Cutting [24]annulene into fragments: lower bounds in the Hubbard model

The molecule is C₂₄H₂₄, with the SMILES C1=CC=CC=CC=CC=CC=CC=CC=CC=CC=CC=CC=C1. Its 24 carbons, numbered in that order, have one π orbital each, and the 24 bonds are 1–2–…–24 and 1–24. The Hamiltonian is H = −t Σ hᵢⱼ + U Σ nᵢ↑nᵢ↓, where hᵢⱼ = Σσ (c†ᵢσ cⱼσ + h.c.) hops along a bond. Here t = 1 and U = 8, so energies are in units of t.

We bound E₀, the lowest energy of this finite lattice model with 24 π electrons, using interacting pieces of at most four atoms.

Bounds are rounded outwards (lower ones down, upper ones up). Gaps and percentages come from the printed numbers.

From above, the best determinant found, which breaks spin symmetry with |n↑ − n↓| up to 0.94, gives −5.906 and a matrix-product state of bond dimension 300 gives E₀ ≤ −7.876, with a hopping energy of −14.9. For a lower bound, put xᵢ = nᵢ − 1 and qᵢ = xᵢ²/2. Since Σxᵢ = 0, the on-site terms equal 8Σqᵢ. If H is cut into pieces, E₀ is at least the sum of their lowest eigenvalues, each taken over all electron numbers N and spins S (Anderson's bound).

Start with the bonds. Each term is shared equally among those of the 24 pieces that contain it. Like pieces share a row.

piece | how many | N, S | energy ≥
−h₁₂ + 4(q₁ + q₂) | 24 | 2, 0 | −0.8285

So E₀ ≥ −24×0.8285 = −19.8840.

The next table tunes the shares, then adds a free-electron piece that spans the whole graph (its minimum is −Σ|one-electron levels|), and then lets overlapping pieces trade terms Sᵢ·Sⱼ, xᵢxⱼ and longer hops that cancel in the sum.

pieces | how many | atoms in each | equal | tuned | free piece | trades | gap/hopping energy | seconds
bonds | 24 | 2 | −19.89 | −19.89 | −19.55 | −19.55 | 78% | 0.1
stars (an atom and its neighbours) | 24 | 3 | −11.98 | −9.95 | −9.95 | −9.95 | 14% | 0.2
connected sets of four | 24 | 4 | −11.46 | −9.03 | −9.03 | −9.03 | 7.7% | 0.4

For the connected sets of four, the three steps remove 68%, 0% and 0% of the equal shares' gap.

Here is a whole certificate on the connected sets of four, with the shares from the column “tuned” rounded. Copies are images under the symmetries of H. A piece's slack is its mean in the symmetry-averaged trial state less its bound.

piece | copies | N, S | energy ≥ | slack
−0.25(h₁₂ + h₃₄) − 0.5h₂₃ + 0.2(q₁ + q₄) + 3.8(q₂ + q₃) | 24 | 4, 0 | −0.377 | 0.049

So E₀ ≥ −24×0.377 = −9.048. The best entry in the table of all the cuts gives −9.03 ≤ E₀ ≤ −7.876.